# A lower bound that keeps the on-site repulsion, by freezing one spin at a time: 5 electrons in 5 orbitals of HOCH₂···H···AlH₂ with H1 1.10 Å from C and 2.84 Å from Al

The reacting complex HOCH₂···H···AlH₂, with H1 1.10 Å from C and 2.84 Å from Al, in a straight line. We keep 5 electrons in 5 atom-centred combinations of ROHF/cc-pVDZ orbitals of the doublet, and freeze the other 28. They are 1 = s(H1), 2 = sp(C→H1), 3 = p(O), 4 = sp(Al), 5 = p(Al). Only the Coulomb integrals (pp|qq) and the larger exchange integrals (pq|pq) are kept, and the mean field of the others is included in h.

H = Σ h_pq E_pq + ½ Σ (pq|rs) (E_pq E_rs − δ_qr E_ps), where E_pq = a†_p↑ a_q↑ + a†_p↓ a_q↓. It is defined by these rounded integrals, in units of 10 millihartree, with h_pq = h_qp and (pq|rs) = (qp|rs) = (rs|pq). Any others are zero.
h11 = −162, h22 = −182, h33 = −197, h44 = −98, h55 = −75, h12 = −40, h13 = −2, h14 = −10, h23 = 9, h24 = 3
(11|11) = 82, (11|22) = 50, (11|33) = 24, (11|44) = 25, (11|55) = 18, (22|22) = 80, (22|33) = 33, (22|44) = 18, (22|55) = 14, (33|33) = 77, (33|44) = 13, (33|55) = 11, (44|44) = 38, (44|55) = 29, (55|55) = 31
(45|45) = 3

Proved bounds are rounded outwards, gaps and percentages come from the printed bounds, and a number after “at most” is rounded up. Means, estimates and other approximate numbers below are rounded one at a time, so a list of them can miss its exact total in the last digit, and one that shows as zero may just be small.

The aim is to bound the lowest energy E of 5 electrons from below, by an argument whose matrices have only one row for each orbital. Write n1 = E_11, T12 = E_12 + E_21 and so on, and |A|² = A†A.

## A trial state

For an upper bound use a Gutzwiller state ψ. Start from the determinant with these molecular orbitals, given as unnormalized combinations of orbitals 1 to 5:
two electrons in each of (9, 10, 0, 2, 0) and (1, −1, 20, 1, 0)
one up electron in (0, −4, −1, 20, 0)
Expand it in occupations of the original orbitals, and multiply each term by g_p for every doubly occupied p, with g = (0.85, 0.8, 0.8, 0.6, 1).
Summing exactly over its 24 determinants gives, for the occupations and the main hops,
⟨n1⟩ ≈ 0.93, ⟨n2⟩ ≈ 1.08, ⟨n3⟩ ≈ 1.99, ⟨n4⟩ ≈ 1.00, ⟨n5⟩ ≈ 0.00, ⟨T12⟩ ≈ 1.92, ⟨T14⟩ ≈ 0.32, ⟨T23⟩ ≈ −0.21, ⟨T45⟩ ≈ 0.00
The one-electron part of H has the mean −919.876 and the repulsion 324.573, both rounded up, so E ≤ −595.30.

## Dropping the fluctuations

Measure the charges from round values near their means, δn = n − (0.9, 1.1, 2, 1, 0), and let W = ½ Σ (pp|qq) δn_p δn_q, summed over all p and q. Each exchange integral contributes ½ (pq|pq)(T_pq² − n_p − n_q) to H. Centre its square in the same way, and let
X = 1.5 T45²
Then
H − W − X = −488.21 − 1.2 n1 − 5 n2 − 10.6 n3 − 12.2 n4 − 9.4 n5 − 40 T12 − 2 T13 − 10 T14 + 9 T23 + 3 T24
Call the matrix of this one-electron operator F. Its eigenvalues, rounded down and checked exactly, are −44.62, −14.48, −9.7, −9.4 and 39.77. The Coulomb matrix (pp|qq) is positive definite, so dropping W and X and filling the lowest levels gives Onsager's bound, E ≥ −488.21 − 2·44.62 − 2·14.48 − 9.7 = −616.11.

That is about 20.81 below the upper bound, and ⟨W⟩ in ψ accounts for 13.60 of it, because hopping keeps the charges fluctuating:
⟨δn1²⟩ ≈ 0.41, ⟨δn2²⟩ ≈ 0.41, ⟨δn3²⟩ ≈ 0.01, ⟨δn4²⟩ ≈ 0.02, ⟨δn5²⟩ ≈ 0.00

## How much on-site repulsion can be kept

The next argument can handle on-site terms ½ u_p δn_p², so take as much of them out of W as leaves the rest a sum of squares. Then Σ u_p c_p² can't exceed Σ (pp|qq) c_p c_q for any charges c that add up to zero. The tightest limits from moving one charge between two orbitals, along with the tightest for each orbital, are
u1 + u2 ≤ 62, u1 + u4 ≤ 70, u1 + u5 ≤ 77, u3 + u5 ≤ 86, u4 + u5 ≤ 11
Each unit of u_p gains about ½ ⟨δn_p²⟩, and the estimates here use unrounded values. Equal values can go up to about 5.3, for an estimated gain of 2.3. By this estimate, it is better to spend where the fluctuation is largest for its coefficient in these limits. Within the limits from every possible c, we maximize a weighted sum of the √(u_p + ū), where ū is the limit for equal values. We try weighting by the fluctuations, and then by how fast each u_p raises the next argument's bound, and keep the u with the higher bound. Tuning numerically gives
u = (26, 28, 19, 7, 0), with an estimated gain of 11.2.
With these values, the rest of W is smallest on a pattern of charges near c = (−3, 3, −1, 4, −3), which gives the limit 9 u1 + 9 u2 + u3 + 16 u4 + 9 u5 ≤ 638.
The δn add up to zero, so eliminate δn5 from W′ = W − ½ Σ u_p δn_p² and complete the square in each of the others in turn. The weights are about 26, 4.0, 14 and 0.47, all positive, so W′ ≥ 0, and dropping it leaves a Hubbard model.

## Freezing one spin at a time

Let z_p = n_p − 1 and s_pσ = 2 a†_pσ a_pσ − 1, which is ±1. Then ½ u_p z_p² = Δ_p (1 + s_p↑ s_p↓), with Δ = u/4. Following Langer and Mattis, give half of this interaction to each spin. The up electrons then move in a potential ±Δ_p that the down electrons set:
K↑ = Σ M_pq (a†_p↑ a_q↑ − ½ δ_pq), with M_pq = f_pq + δ_pq Δ_p s_p↓,
and likewise for K↓. Off the diagonal, f = F. On it, f_pp = F_pp − u_p z̄_p − μ − v_p, where z̄ = z − δn is roughly the mean of z, and μ is a chemical potential, which is tuned, and usually puts zero between the filled and empty eigenvalues of f, or near a half-filled one. The terms v_p z_p are held back to cancel ones that the squares will produce, so v is adjusted to match those, both before and after the squares are rounded. Take
Δ = (6.5, 7, 4.75, 1.75, 0)
z̄ = (−0.1, 0.1, 1, 0, −1)
μ = −12
v = (0.4, −0.9, −4.3, −0.3, 0)
Then f has the diagonal (13, 5.1, −13.3, 0.1, 2.6). The constant gains tr F + Σ Δ + ½ Σ u z̄² + μ Σ z, and becomes −488.21 − 38.4 + 20 + 9.77 = −496.84. So
H ≥ K↑ + K↓ − 496.84 + 0.4 z1 − 0.9 z2 − 4.3 z3 − 0.3 z4

For two vectors χ and φ, let C = Σ χ_p a_p↑ and B = Σ (Mφ)_p a_p↑. The s_p↓ commute with every a_q↑, so B†B + BB† is just |Mφ|², and the terms with six fermion operators cancel between these two squares:
|wC + B|² + |wC† − B†|² = w² |χ|² + |Mφ|² + w ([C†, B] + [B†, C])
If the χ and φ run over dual bases, the commutators add up to 4K↑. Since s² = 1, |Mφ|² = φ·Qφ + 2 Σ Δ_p φ_p (fφ)_p s_p↓, where Q = f² + Δ². So, dividing by 4w and adding the two spins,
K↑ + K↓ ≥ −Σ (w |χ|² + φ·Qφ/w)/2 − Σ r_p z_p, with r_p = Δ_p Σ φ_p (fφ)_p/w,
where the unlabelled sums run over the basis, and each member has its own w > 0. Call the first sum the cost. The lower triangle of Q, rounded, is
1: 1915
2: −772, 1765
3: −359, 6, 284
4: −251, 416, 47, 112
5: 0, 0, 0, 0, 7

## Choosing the basis

The simplest choice makes χ = φ each orbital in turn, with w = √Q_pp. The cost is then about 43.8 + 42.0 + 16.9 + 10.6 + 2.6 = 115.9, which would give about −612.7 if the terms in z still cancelled. That wastes the off-diagonal part of Q. Replacing the basis vector φ⁽ᵏ⁾ by φ⁽ᵏ⁾ − x φ⁽ʲ⁾, and χ⁽ʲ⁾ by χ⁽ʲ⁾ + x χ⁽ᵏ⁾, keeps the bases dual. To second order it is best at x = Q_jk/(w_j (w_j + w_k)), where it gains Q_jk²/(2 w_j w_k (w_j + w_k)). These are the pairs with a Q_jk that is not rounded to zero, or the twelve largest if there are more, worked out from the unrounded Q.

| j, k | x | estimated gain |
| --- | --- | --- |
| 1, 2 | −0.21 | 1.89 |
| 1, 3 | −0.14 | 1.44 |
| 1, 4 | −0.11 | 1.25 |
| 2, 3 | 0.00 | 0.00 |
| 2, 4 | 0.19 | 3.69 |
| 3, 4 | 0.10 | 0.23 |

No basis can bring the cost below the trace of √Q, which is about 105.2. That is reached when Σ w χχᵀ = √Q, so take the χ from completing squares in √Q, which to first order gives the x above. We choose the basis before the last adjustment of v, and so with a Q slightly different from the one shown. The dual vectors φ form a triangular matrix. Round it to one decimal, move entries below its diagonal by 0.1 where that lowers the cost, and drop those that gain almost nothing. The χ are then the exact duals of the φ, and are shown rounded. Each w is near √(φ·Qφ/|χ|²), and each cost (w |χ|² + φ·Qφ/w)/2 is rounded up.

| φ | χ | φ·Qφ | w | cost |
| --- | --- | --- | --- | --- |
| (1, 0, 0, 0, 0) | (1, −0.2, −0.18, −0.06, 0) | 1915 | 42 | 45.4 |
| (0.2, 1, 0, 0, 0) | (0, 1, −0.1, 0.19, 0) | 1533 | 38 | 40.05 |
| (0.2, 0.1, 1, 0, 0) | (0, 0, 1, 0.1, 0) | 205.3 | 14 | 14.41 |
| (0, −0.2, −0.1, 1, 0) | (0, 0, 0, 1, 0) | 10.13 | 3.2 | 3.19 |
| (0, 0, 0, 0, 1) | (0, 0, 0, 0, 1) | 6.76 | 2.6 | 2.6 |

They give r ≈ (0.42, −0.93, −4.27, −0.27, 0.00). Since |z_p| ≤ 1, what is left of Σ (v_p − r_p) z_p is at least −0.11. Hence
E ≥ −496.84 − 45.4 − 40.05 − 14.41 − 3.19 − 2.6 − 0.11 = −602.6
which closes 65% of the gap between Onsager's bound and the upper bound.

## Where the slack is

The lower bound is at most 7.30 below the upper bound. Evaluating each nonnegative part in ψ shows where that slack lies.

| part | slack |
| --- | --- |
| W′, the repulsion that was dropped | 2.41 |
| X, the exchange squares | 1.49 |
| the squares of the first row | 0.47 |
| the squares of the second row | 0.09 |
| the squares of the third row | 1.48 |
| the squares of the fourth row | 1.24 |
| the squares of the fifth row | 0.00 |
| rounding, and the leftover terms in z | 0.12 |

## Result

So −602.60 ≤ E ≤ −595.30 is proved for this Hamiltonian. The window is 7.30 wide (about 73 millihartree). Diagonalizing in floating point gives E ≈ −595.38, which isn't part of the proof.

# The same method for two C–H σ bonds and two lone pairs of thiirane with its C2–H7 bond stretched to 1.55 Å

Thiirane (C₂H₄S, SMILES C1CS1, with its heavy atoms numbered from the left), with its C2–H7 bond stretched from 1.08 to 1.55 Å. Bond lengths in Å: C2–H6 1.08. We keep 8 electrons in 6 atom-centred combinations of RHF/cc-pVDZ orbitals, and freeze the other 24. They are 1 = sp(C2→H6), 2 = s(H6), 3 = s(S), 4 = p(S), 5 = sp(C2→H7), 6 = s(H7). Only the Coulomb integrals (pp|qq) and the larger exchange integrals (pq|pq) are kept, and the mean field of the others is included in h.

H = Σ h_pq E_pq + ½ Σ (pq|rs) (E_pq E_rs − δ_qr E_ps), where E_pq = a†_p↑ a_q↑ + a†_p↓ a_q↓. It is defined by these rounded integrals, in units of 10 millihartree, with h_pq = h_qp and (pq|rs) = (qp|rs) = (rs|pq). Any others are zero.
h11 = −292, h22 = −226, h33 = −292, h44 = −256, h55 = −283, h66 = −209, h12 = −41, h13 = 1, h14 = −6, h15 = −7, h16 = −3, h23 = −1, h24 = 2, h25 = −1, h26 = −5, h35 = 1, h45 = 6, h46 = −1, h56 = −20
(11|11) = 83, (11|22) = 51, (11|33) = 23, (11|44) = 25, (11|55) = 61, (11|66) = 30, (22|22) = 80, (22|33) = 18, (22|44) = 20, (22|55) = 36, (22|66) = 22, (33|33) = 56, (33|44) = 46, (33|55) = 23, (33|66) = 17, (44|44) = 47, (44|55) = 25, (44|66) = 18, (55|55) = 72, (55|66) = 39, (66|66) = 70
(15|15) = 6, (34|34) = 9

The aim is to bound the lowest energy E of 8 electrons from below, by an argument whose matrices have only one row for each orbital.

## A trial state

For an upper bound use a Gutzwiller state ψ. Start from the determinant with these molecular orbitals, given as unnormalized combinations of orbitals 1 to 6:
two electrons in each of (50, 49, 0, 1, 1, 0), (0, 1, 50, 0, 0, 0), (2, −2, 0, 50, −3, 4) and (1, −1, 0, −1, 39, 50)
Expand it in occupations of the original orbitals, and multiply each term by g_p for every doubly occupied p, with g = (0.95, 0.75, 0.95, 0.75, 0.9, 0.5).
Summing exactly over its 196 determinants gives, for the occupations and the main hops,
⟨n1⟩ ≈ 1.12, ⟨n2⟩ ≈ 0.89, ⟨n3⟩ ≈ 2.00, ⟨n4⟩ ≈ 1.97, ⟨n5⟩ ≈ 1.04, ⟨n6⟩ ≈ 0.98, ⟨T12⟩ ≈ 1.95, ⟨T14⟩ ≈ 0.18, ⟨T15⟩ ≈ 0.06, ⟨T26⟩ ≈ −0.08, ⟨T34⟩ ≈ 0.00, ⟨T45⟩ ≈ −0.29, ⟨T56⟩ ≈ 1.83
The one-electron part of H has the mean −2235.599 and the repulsion 874.609, both rounded up, so E ≤ −1360.99.

## Dropping the fluctuations

Measure the charges from round values near their means, δn = n − (1.1, 0.9, 2, 2, 1, 1), and let W = ½ Σ (pp|qq) δn_p δn_q, summed over all p and q. Each exchange integral contributes ½ (pq|pq)(T_pq² − n_p − n_q) to H. Centre its square in the same way, and let
X = 3(T15 − 0.1)² + 4.5 T34²
Then
H − W − X = −1125.435 − 12.3 n1 − 3.9 n2 − 39 n3 − 9.5 n4 − 15.5 n5 − 12.2 n6 − 41 T12 + T13 − 6 T14 − 6.4 T15 − 3 T16 − T23 + 2 T24 − T25 − 5 T26 + T35 + 6 T45 − T46 − 20 T56
Its eigenvalues, rounded down and checked exactly, are −52.63, −39.1, −31.63, −10.29, 6.68 and 34.53. The Coulomb matrix (pp|qq) is positive definite, so dropping W and X and filling the lowest levels gives Onsager's bound, E ≥ −1125.435 − 2·52.63 − 2·39.1 − 2·31.63 − 2·10.29 = −1392.735.

That is about 31.75 below the upper bound, and ⟨W⟩ in ψ accounts for 23.44 of it, because hopping keeps the charges fluctuating:
⟨δn1²⟩ ≈ 0.41, ⟨δn2²⟩ ≈ 0.41, ⟨δn3²⟩ ≈ 0.00, ⟨δn4²⟩ ≈ 0.03, ⟨δn5²⟩ ≈ 0.32, ⟨δn6²⟩ ≈ 0.31

## How much on-site repulsion can be kept

The next argument can handle on-site terms ½ u_p δn_p², so take as much of them out of W as leaves the rest a sum of squares. Then Σ u_p c_p² can't exceed Σ (pp|qq) c_p c_q for any charges c that add up to zero. The tightest limits from moving one charge between two orbitals, along with the tightest for each orbital, are
u1 + u2 ≤ 61, u1 + u5 ≤ 33, u3 + u4 ≤ 11, u4 + u5 ≤ 69, u5 + u6 ≤ 64
Equal values can go up to about 5.1, for an estimated gain of 3.8. Tuning numerically gives
u = (9, 35, 0, 6, 5, 37), with an estimated gain of 15.7.
With these values, the rest of W is smallest on a pattern of charges near c = (3, −2, −1, 1, −3, 2), which gives the limit 9 u1 + 4 u2 + u3 + u4 + 9 u5 + 4 u6 ≤ 440.
The δn add up to zero, so eliminate δn6 from W′ = W − ½ Σ u_p δn_p² and complete the square in each of the others in turn. The weights are about 24, 6.1, 25, 1.2 and 0.94, all positive, so W′ ≥ 0, and dropping it leaves a Hubbard model.

## Freezing one spin at a time

Take
Δ = (2.25, 8.75, 0, 1.5, 1.25, 9.25)
z̄ = (0.1, −0.1, 1, 1, 0, 0)
μ = −6
v = (−0.3, 1, 0, −1.3, −0.1, 0)
Then f has the diagonal (−6.9, 4.6, −33, −8.2, −9.4, −6.2). The constant gains tr F + Σ Δ + ½ Σ u z̄² + μ Σ z, and becomes −1125.435 − 92.4 + 23 + 3.22 − 12 = −1203.615. So
H ≥ K↑ + K↓ − 1203.615 − 0.3 z1 + z2 − 1.3 z4 − 0.1 z5

The lower triangle of Q, rounded, is
1: 1821
2: 103, 1810
3: −5, −14, 1092
4: −27, 238, −2, 146
5: 170, 378, −48, −49, 569
6: 378, 149, −18, −98, 330, 559

## Choosing the basis

The simplest choice makes χ = φ each orbital in turn, with w = √Q_pp. The cost is then about 42.7 + 42.5 + 33.0 + 12.1 + 23.9 + 23.6 = 177.8, which would give about −1381.4 if the terms in z still cancelled. That wastes the off-diagonal part of Q. These are the pairs with a Q_jk that is not rounded to zero, or the twelve largest if there are more, worked out from the unrounded Q.

| j, k | x | estimated gain |
| --- | --- | --- |
| 1, 2 | 0.03 | 0.03 |
| 1, 4 | −0.01 | 0.01 |
| 1, 5 | 0.06 | 0.21 |
| 1, 6 | 0.13 | 1.07 |
| 2, 4 | 0.10 | 1.00 |
| 2, 5 | 0.13 | 1.06 |
| 2, 6 | 0.05 | 0.17 |
| 3, 5 | −0.03 | 0.03 |
| 3, 6 | −0.01 | 0.00 |
| 4, 5 | −0.11 | 0.12 |
| 4, 6 | −0.23 | 0.47 |
| 5, 6 | 0.29 | 2.04 |

No basis can bring the cost below the trace of √Q, which is about 171.1. That is reached when Σ w χχᵀ = √Q, so take the χ from completing squares in √Q, which to first order gives the x above.

| φ | χ | φ·Qφ | w | cost |
| --- | --- | --- | --- | --- |
| (1, 0, 0, 0, 0, 0) | (1, 0, 0, 0, 0, 0.1) | 1821 | 42 | 42.89 |
| (0, 1, 0, 0, 0, 0) | (0, 1, 0, 0.1, 0.17, 0.03) | 1810 | 42 | 43.39 |
| (0, 0, 1, 0, 0, 0) | (0, 0, 1, 0, 0, 0) | 1092 | 33 | 33.05 |
| (0, −0.1, 0, 1, 0, 0) | (0, 0, 0, 1, −0.3, −0.29) | 117 | 10 | 11.73 |
| (0, −0.2, 0, 0.3, 1, 0) | (0, 0, 0, 0, 1, 0.3) | 445 | 20 | 22.03 |
| (−0.1, 0, 0, 0.2, −0.3, 1) | (0, 0, 0, 0, 0, 1) | 338.6 | 18 | 18.41 |

They give r ≈ (−0.350, 0.939, 0.000, −1.253, −0.143, −0.051). Since |z_p| ≤ 1, what is left of Σ (v_p − r_p) z_p is at least −0.26. Hence
E ≥ −1203.615 − 42.89 − 43.39 − 33.05 − 11.73 − 22.03 − 18.41 − 0.26 = −1375.375
which closes 55% of the gap between Onsager's bound and the upper bound.

## Where the slack is

The lower bound is at most 14.39 below the upper bound.

| part | slack |
| --- | --- |
| W′, the repulsion that was dropped | 7.69 |
| X, the exchange squares | 3.13 |
| the squares of the first row | 0.44 |
| the squares of the second row | 0.16 |
| the squares of the third row | 0.02 |
| the squares of the fourth row | 0.95 |
| the squares of the fifth row | 1.42 |
| the squares of the sixth row | 0.32 |
| rounding, and the leftover terms in z | 0.25 |
| rounding of the total and of the rows above | 0.01 |

## Result

So, rounding outwards, −1375.38 ≤ E ≤ −1360.99 is proved for this Hamiltonian. The window is 14.39 wide (about 144 millihartree). Diagonalizing in floating point gives E ≈ −1361.34, which isn't part of the proof.

# The same method for two C–H σ bonds and two lone pairs of thiirane with its C2–H7 bond stretched to 2.25 Å

Thiirane (C₂H₄S, SMILES C1CS1, with its heavy atoms numbered from the left), with its C2–H7 bond stretched from 1.08 to 2.25 Å. Bond lengths in Å: C2–H6 1.08. We keep 8 electrons in 6 atom-centred combinations of RHF/cc-pVDZ orbitals, and freeze the other 24. They are 1 = sp(C2→H6), 2 = s(H6), 3 = s(S), 4 = p(S), 5 = sp(C2→H7), 6 = s(H7). Only the Coulomb integrals (pp|qq) and the larger exchange integrals (pq|pq) are kept, and the mean field of the others is included in h.

H = Σ h_pq E_pq + ½ Σ (pq|rs) (E_pq E_rs − δ_qr E_ps), where E_pq = a†_p↑ a_q↑ + a†_p↓ a_q↓. It is defined by these rounded integrals, in units of 10 millihartree, with h_pq = h_qp and (pq|rs) = (qp|rs) = (rs|pq). Any others are zero.
h11 = −283, h22 = −221, h33 = −290, h44 = −254, h55 = −263, h66 = −179, h12 = −41, h13 = 1, h14 = −5, h15 = −7, h16 = −1, h23 = −1, h24 = 1, h25 = 4, h26 = −2, h35 = 1, h45 = 7, h46 = −1, h56 = −9
(11|11) = 83, (11|22) = 51, (11|33) = 22, (11|44) = 25, (11|55) = 58, (11|66) = 23, (22|22) = 80, (22|33) = 18, (22|44) = 20, (22|55) = 36, (22|66) = 18, (33|33) = 56, (33|44) = 46, (33|55) = 23, (33|66) = 15, (44|44) = 47, (44|55) = 25, (44|66) = 16, (55|55) = 62, (55|66) = 28, (66|66) = 61
(15|15) = 6, (34|34) = 9

The aim is to bound the lowest energy E of 8 electrons from below, by an argument whose matrices have only one row for each orbital.

## A trial state

For an upper bound use a Gutzwiller state ψ. Start from the determinant with these molecular orbitals, given as unnormalized combinations of orbitals 1 to 6:
two electrons in each of (50, 48, 0, 0, 2, 1), (0, 0, 50, 0, −1, 0), (1, −1, 0, 50, −7, 6) and (1, −3, 0, −3, 24, 50)
Expand it in occupations of the original orbitals, and multiply each term by g_p for every doubly occupied p, with g = (0.95, 0.7, 0.8, 0.75, 0.9, 0.2).
Summing exactly over its 196 determinants gives, for the occupations and the main hops,
⟨n1⟩ ≈ 1.16, ⟨n2⟩ ≈ 0.86, ⟨n3⟩ ≈ 2.00, ⟨n4⟩ ≈ 1.94, ⟨n5⟩ ≈ 1.03, ⟨n6⟩ ≈ 1.01, ⟨T12⟩ ≈ 1.92, ⟨T14⟩ ≈ 0.11, ⟨T15⟩ ≈ 0.17, ⟨T34⟩ ≈ −0.01, ⟨T45⟩ ≈ −0.47, ⟨T56⟩ ≈ 1.39
The one-electron part of H has the mean −2140.00 and the repulsion 833.72, both rounded up, so E ≤ −1306.28.

## Dropping the fluctuations

Measure the charges from round values near their means, δn = n − (1.2, 0.9, 2, 1.9, 1, 1), and let W = ½ Σ (pp|qq) δn_p δn_q, summed over all p and q. Each exchange integral contributes ½ (pq|pq)(T_pq² − n_p − n_q) to H. Centre its square in the same way, and let
X = 3(T15 − 0.2)² + 4.5 T34²
Then
H − W − X = −1084.595 − 9.5 n1 + 0.2 n2 − 42.5 n3 − 11.7 n4 − 11.5 n5 − 16.3 n6 − 41 T12 + T13 − 5 T14 − 5.8 T15 − T16 − T23 + T24 + 4 T25 − 2 T26 + T35 + 7 T45 − T46 − 9 T56
Its eigenvalues, rounded down and checked exactly, are −46.47, −42.57, −24.32, −13.98, −2.21 and 38.21. The Coulomb matrix (pp|qq) is positive definite, so dropping W and X and filling the lowest levels gives Onsager's bound, E ≥ −1084.595 − 2·46.47 − 2·42.57 − 2·24.32 − 2·13.98 = −1339.275.

That is about 33.00 below the upper bound, and ⟨W⟩ in ψ accounts for 18.86 of it, because hopping keeps the charges fluctuating:
⟨δn1²⟩ ≈ 0.40, ⟨δn2²⟩ ≈ 0.40, ⟨δn3²⟩ ≈ 0.00, ⟨δn4²⟩ ≈ 0.06, ⟨δn5²⟩ ≈ 0.20, ⟨δn6²⟩ ≈ 0.15

## How much on-site repulsion can be kept

The next argument can handle on-site terms ½ u_p δn_p², so take as much of them out of W as leaves the rest a sum of squares. Then Σ u_p c_p² can't exceed Σ (pp|qq) c_p c_q for any charges c that add up to zero. The tightest limits from moving one charge between two orbitals, along with the tightest for each orbital, are
u1 + u2 ≤ 61, u1 + u5 ≤ 29, u3 + u4 ≤ 11, u4 + u5 ≤ 59, u5 + u6 ≤ 67
Equal values can go up to about 5.1, for an estimated gain of 3.0. Tuning numerically gives
u = (10, 37, 0, 8, 4, 36), with an estimated gain of 12.7.
With these values, the rest of W is smallest on a pattern of charges near c = (0, −1, −3, 4, 0, 0), which gives the limit u2 + 9 u3 + 16 u4 ≤ 180.
The δn add up to zero, so eliminate δn6 from W′ = W − ½ Σ u_p δn_p² and complete the square in each of the others in turn. The weights are about 26, 4.2, 24, 0.14 and 1.0, all positive, so W′ ≥ 0, and dropping it leaves a Hubbard model.

## Freezing one spin at a time

Take
Δ = (2.5, 9.25, 0, 2, 1, 9)
z̄ = (0.2, −0.1, 1, 0.9, 0, 0)
μ = −8
v = (−0.4, 1.1, 0, −1.5, 0, −2.4)
Then f has the diagonal (−3.1, 10.8, −34.5, −9.4, −3.5, −5.9). The constant gains tr F + Σ Δ + ½ Σ u z̄² + μ Σ z, and becomes −1084.595 − 91.3 + 23.75 + 3.625 − 16 = −1164.52. So
H ≥ K↑ + K↓ − 1164.52 − 0.4 z1 + 1.1 z2 − 1.5 z4 − 2.4 z6

The lower triangle of Q, rounded, is
1: 1758
2: −343, 1905
3: −2, −13, 1193
4: −18, 236, 1, 168
5: −151, 291, −48, −48, 194
6: 148, −6, −8, −45, 75, 203

## Choosing the basis

The simplest choice makes χ = φ each orbital in turn, with w = √Q_pp. The cost is then about 41.9 + 43.6 + 34.5 + 13.0 + 13.9 + 14.2 = 161.1, which would give about −1325.6 if the terms in z still cancelled. That wastes the off-diagonal part of Q. These are the pairs with a Q_jk that is not rounded to zero, or the twelve largest if there are more, worked out from the unrounded Q.

| j, k | x | estimated gain |
| --- | --- | --- |
| 1, 2 | −0.10 | 0.38 |
| 1, 4 | −0.01 | 0.01 |
| 1, 5 | −0.06 | 0.35 |
| 1, 6 | 0.06 | 0.33 |
| 2, 3 | 0.00 | 0.00 |
| 2, 4 | 0.10 | 0.87 |
| 2, 5 | 0.12 | 1.21 |
| 3, 5 | −0.03 | 0.05 |
| 3, 6 | 0.00 | 0.00 |
| 4, 5 | −0.14 | 0.24 |
| 4, 6 | −0.13 | 0.20 |
| 5, 6 | 0.19 | 0.51 |

No basis can bring the cost below the trace of √Q, which is about 156.0. That is reached when Σ w χχᵀ = √Q, so take the χ from completing squares in √Q, which to first order gives the x above.

| φ | χ | φ·Qφ | w | cost |
| --- | --- | --- | --- | --- |
| (1, 0, 0, 0, 0, 0) | (1, −0.1, 0, −0.01, −0.016, 0.0952) | 1758 | 42 | 42.34 |
| (0.1, 1, 0, 0, 0, 0) | (0, 1, 0, 0.1, 0.16, 0.048) | 1854 | 42 | 43.87 |
| (0, 0, 1, 0, 0, 0) | (0, 0, 1, 0, 0, 0) | 1193 | 35 | 34.55 |
| (0, −0.1, 0, 1, 0, 0) | (0, 0, 0, 1, −0.4, −0.12) | 140 | 11 | 12.83 |
| (0, −0.2, 0, 0.4, 1, 0) | (0, 0, 0, 0, 1, 0.3) | 104.2 | 9.8 | 10.66 |
| (−0.1, 0, 0, 0, −0.3, 1) | (0, 0, 0, 0, 0, 1) | 154 | 12 | 12.42 |

They give r ≈ (−0.452, 1.059, 0.000, −1.479, 0.031, −2.325). Since |z_p| ≤ 1, what is left of Σ (v_p − r_p) z_p is at least −0.22. Hence
E ≥ −1164.52 − 42.34 − 43.87 − 34.55 − 12.83 − 10.66 − 12.42 − 0.22 = −1321.41
which closes 54% of the gap between Onsager's bound and the upper bound.

## Where the slack is

The lower bound is at most 15.13 below the upper bound.

| part | slack |
| --- | --- |
| W′, the repulsion that was dropped | 6.13 |
| X, the exchange squares | 3.22 |
| the squares of the first row | 0.61 |
| the squares of the second row | 0.20 |
| the squares of the third row | 0.05 |
| the squares of the fourth row | 1.36 |
| the squares of the fifth row | 2.78 |
| the squares of the sixth row | 0.54 |
| rounding, and the leftover terms in z | 0.23 |
| rounding of the total and of the rows above | 0.01 |

## Result

So −1321.41 ≤ E ≤ −1306.28 is proved for this Hamiltonian. The window is 15.13 wide (about 151 millihartree). Diagonalizing in floating point gives E ≈ −1306.70, which isn't part of the proof.

# The same method for two C–H σ bonds and two lone pairs of [CH₃S···CH₃···H]⁻ with C1 3.01 Å from S and 1.17 Å from H10

The reacting complex [CH₃S···CH₃···H]⁻, with C1 3.01 Å from S and 1.17 Å from H10, in a straight line. Bond lengths in Å: C1–H4 1.08. We keep 8 electrons in 6 atom-centred combinations of RHF/cc-pVDZ orbitals, and freeze the other 28. They are 1 = sp(C1→H4), 2 = s(H4), 3 = s(S), 4 = sp(C1→H10), 5 = s(H10), 6 = p(S). Only the Coulomb integrals (pp|qq) and the larger exchange integrals (pq|pq) are kept, and the mean field of the others is included in h.

H = Σ h_pq E_pq + ½ Σ (pq|rs) (E_pq E_rs − δ_qr E_ps), where E_pq = a†_p↑ a_q↑ + a†_p↓ a_q↓. It is defined by these rounded integrals, in units of 10 millihartree, with h_pq = h_qp and (pq|rs) = (qp|rs) = (rs|pq). Any others are zero.
h11 = −251, h22 = −205, h33 = −246, h44 = −242, h55 = −185, h66 = −201, h12 = −40, h14 = −5, h15 = −6, h16 = −1, h23 = −1, h24 = −5, h25 = −5, h26 = −2, h34 = 4, h35 = −2, h45 = −34, h46 = 5, h56 = −3
(11|11) = 79, (11|22) = 50, (11|33) = 18, (11|44) = 64, (11|55) = 36, (11|66) = 19, (22|22) = 81, (22|33) = 18, (22|44) = 38, (22|55) = 26, (22|66) = 19, (33|33) = 54, (33|44) = 17, (33|55) = 13, (33|66) = 45, (44|44) = 76, (44|55) = 46, (44|66) = 18, (55|55) = 77, (55|66) = 13, (66|66) = 45
(14|14) = 7, (36|36) = 9

The aim is to bound the lowest energy E of 8 electrons from below, by an argument whose matrices have only one row for each orbital.

## A trial state

For an upper bound use a Gutzwiller state ψ. Start from the determinant with these molecular orbitals, given as unnormalized combinations of orbitals 1 to 6:
two electrons in each of (25, 18, 0, 0, 0, 0), (0, 0, 50, −1, 1, 0), (0, 0, 0, 24, 25, 0) and (0, 0, 0, −3, 3, 50)
Expand it in occupations of the original orbitals, and multiply each term by g_p for every doubly occupied p, with g = (0.7, 1, 0.85, 0.85, 0.75, 0.85).
Summing exactly over its 64 determinants gives, for the occupations and the main hops,
⟨n1⟩ ≈ 1.12, ⟨n2⟩ ≈ 0.88, ⟨n3⟩ ≈ 2.00, ⟨n4⟩ ≈ 1.03, ⟨n5⟩ ≈ 0.99, ⟨n6⟩ ≈ 1.98, ⟨T12⟩ ≈ 1.95, ⟨T14⟩ ≈ 0.00, ⟨T15⟩ ≈ 0.00, ⟨T24⟩ ≈ 0.00, ⟨T25⟩ ≈ 0.00, ⟨T36⟩ ≈ −0.01, ⟨T45⟩ ≈ 1.93, ⟨T46⟩ ≈ −0.24
The one-electron part of H has the mean −1930.1664 and the repulsion 817.6363, both rounded up, so E ≤ −1112.53.

## Dropping the fluctuations

Measure the charges from round values near their means, δn = n − (1.1, 0.9, 2, 1, 1, 2), and let W = ½ Σ (pp|qq) δn_p δn_q, summed over all p and q. Each exchange integral contributes ½ (pq|pq)(T_pq² − n_p − n_q) to H. Centre its square in the same way, and let
X = 3.5 T14² + 4.5 T36²
Then
H − W − X = −1068.2 + 11.9 n1 + 20.4 n2 − 13.5 n3 + 13.1 n4 + 14.5 n5 + 21 n6 − 40 T12 − 5 T14 − 6 T15 − T16 − T23 − 5 T24 − 5 T25 − 2 T26 + 4 T34 − 2 T35 − 34 T45 + 5 T46 − 3 T56
Its eigenvalues, rounded down and checked exactly, are −32.85, −14.65, −10.8, 20.07, 49.16 and 56.45. The Coulomb matrix (pp|qq) is positive definite, so dropping W and X and filling the lowest levels gives Onsager's bound, E ≥ −1068.2 − 2·32.85 − 2·14.65 − 2·10.8 + 2·20.07 = −1144.66.

That is about 32.13 below the upper bound, and ⟨W⟩ in ψ accounts for 24.71 of it, because hopping keeps the charges fluctuating:
⟨δn1²⟩ ≈ 0.41, ⟨δn2²⟩ ≈ 0.41, ⟨δn3²⟩ ≈ 0.00, ⟨δn4²⟩ ≈ 0.39, ⟨δn5²⟩ ≈ 0.39, ⟨δn6²⟩ ≈ 0.02

## How much on-site repulsion can be kept

The next argument can handle on-site terms ½ u_p δn_p², so take as much of them out of W as leaves the rest a sum of squares. Then Σ u_p c_p² can't exceed Σ (pp|qq) c_p c_q for any charges c that add up to zero. The tightest limits from moving one charge between two orbitals, along with the tightest for each orbital, are
u1 + u2 ≤ 60, u1 + u4 ≤ 27, u2 + u4 ≤ 81, u3 + u6 ≤ 9, u4 + u5 ≤ 61
Equal values can go up to about 4.3, for an estimated gain of 3.4. Tuning numerically gives
u = (6, 35, 0, 5, 39, 3), with an estimated gain of 17.0.
With these values, the rest of W is smallest on a pattern of charges near c = (−3, 2, 1, 3, −2, −1), which gives the limit 9 u1 + 4 u2 + u3 + 9 u4 + 4 u5 + u6 ≤ 408.
The δn add up to zero, so eliminate δn6 from W′ = W − ½ Σ u_p δn_p² and complete the square in each of the others in turn. The weights are about 39, 6.1, 2.8, 6.3 and 0.68, all positive, so W′ ≥ 0, and dropping it leaves a Hubbard model.

## Freezing one spin at a time

Take
Δ = (1.5, 8.75, 0, 1.25, 9.75, 0.75)
z̄ = (0.1, −0.1, 1, 0, 0, 1)
μ = 25
v = (−0.2, 1.3, 0, −0.1, 0.1, −0.7)
Then f has the diagonal (−13.5, −2.4, −38.5, −11.8, −10.6, −6.3). The constant gains tr F + Σ Δ + ½ Σ u z̄² + μ Σ z, and becomes −1068.2 + 67.4 + 22 + 1.705 + 50 = −927.095. So
H ≥ K↑ + K↓ − 927.095 − 0.2 z1 + 1.3 z2 − 0.1 z4 + 0.1 z5 − 0.7 z6

The lower triangle of Q, rounded, is
1: 1847
2: 693, 1737
3: 32, 31, 1503
4: 526, 427, −128, 1388
5: 518, 483, −33, 794, 1437
6: 93, 47, 28, 27, −103, 79

## Choosing the basis

The simplest choice makes χ = φ each orbital in turn, with w = √Q_pp. The cost is then about 43.0 + 41.7 + 38.8 + 37.3 + 37.9 + 8.9 = 207.6, which would give about −1134.7 if the terms in z still cancelled. That wastes the off-diagonal part of Q. These are the pairs with a Q_jk that is not rounded to zero, or the twelve largest if there are more, worked out from the unrounded Q.

| j, k | x | estimated gain |
| --- | --- | --- |
| 1, 2 | 0.19 | 1.58 |
| 1, 3 | 0.01 | 0.00 |
| 1, 4 | 0.15 | 1.08 |
| 1, 5 | 0.15 | 1.02 |
| 1, 6 | 0.04 | 0.22 |
| 2, 4 | 0.13 | 0.74 |
| 2, 5 | 0.15 | 0.93 |
| 2, 6 | 0.02 | 0.06 |
| 3, 4 | −0.04 | 0.07 |
| 3, 5 | −0.01 | 0.00 |
| 4, 5 | 0.28 | 2.97 |
| 5, 6 | −0.06 | 0.34 |

No basis can bring the cost below the trace of √Q, which is about 199.0. That is reached when Σ w χχᵀ = √Q, so take the χ from completing squares in √Q, which to first order gives the x above.

| φ | χ | φ·Qφ | w | cost |
| --- | --- | --- | --- | --- |
| (1, 0, 0, 0, 0, 0) | (1, 0.2, 0, 0.12, 0.156, −0.004) | 1847 | 41 | 44.64 |
| (−0.2, 1, 0, 0, 0, 0) | (0, 1, 0, 0.1, 0.13, 0) | 1534 | 39 | 39.7 |
| (0, 0, 1, 0, 0, 0) | (0, 0, 1, 0, 0, 0) | 1503.3 | 39 | 38.78 |
| (−0.1, −0.1, 0, 1, 0, 0) | (0, 0, 0, 1, 0.3, 0.07) | 1247 | 34 | 36.96 |
| (−0.1, −0.1, 0, −0.3, 1, 0) | (0, 0, 0, 0, 1, −0.1) | 992.9 | 31 | 31.67 |
| (0, 0, 0, −0.1, 0.1, 1) | (0, 0, 0, 0, 0, 1) | 65.7 | 8.1 | 8.11 |

They give r ≈ (−0.213, 1.255, 0.000, −0.084, 0.141, −0.657). Since |z_p| ≤ 1, what is left of Σ (v_p − r_p) z_p is at least −0.16. Hence
E ≥ −927.095 − 44.64 − 39.7 − 38.78 − 36.96 − 31.67 − 8.11 − 0.16 = −1127.115
which closes 55% of the gap between Onsager's bound and the upper bound.

## Where the slack is

The lower bound is at most 14.59 below the upper bound.

| part | slack |
| --- | --- |
| W′, the repulsion that was dropped | 7.73 |
| X, the exchange squares | 3.57 |
| the squares of the first row | 0.52 |
| the squares of the second row | 0.16 |
| the squares of the third row | 0.09 |
| the squares of the fourth row | 1.15 |
| the squares of the fifth row | 0.44 |
| the squares of the sixth row | 0.79 |
| rounding, and the leftover terms in z | 0.15 |
| rounding of the total and of the rows above | −0.01 |

## Result

So, rounding outwards, −1127.12 ≤ E ≤ −1112.53 is proved for this Hamiltonian. The window is 14.59 wide (about 146 millihartree). Diagonalizing in floating point gives E ≈ −1112.90, which isn't part of the proof.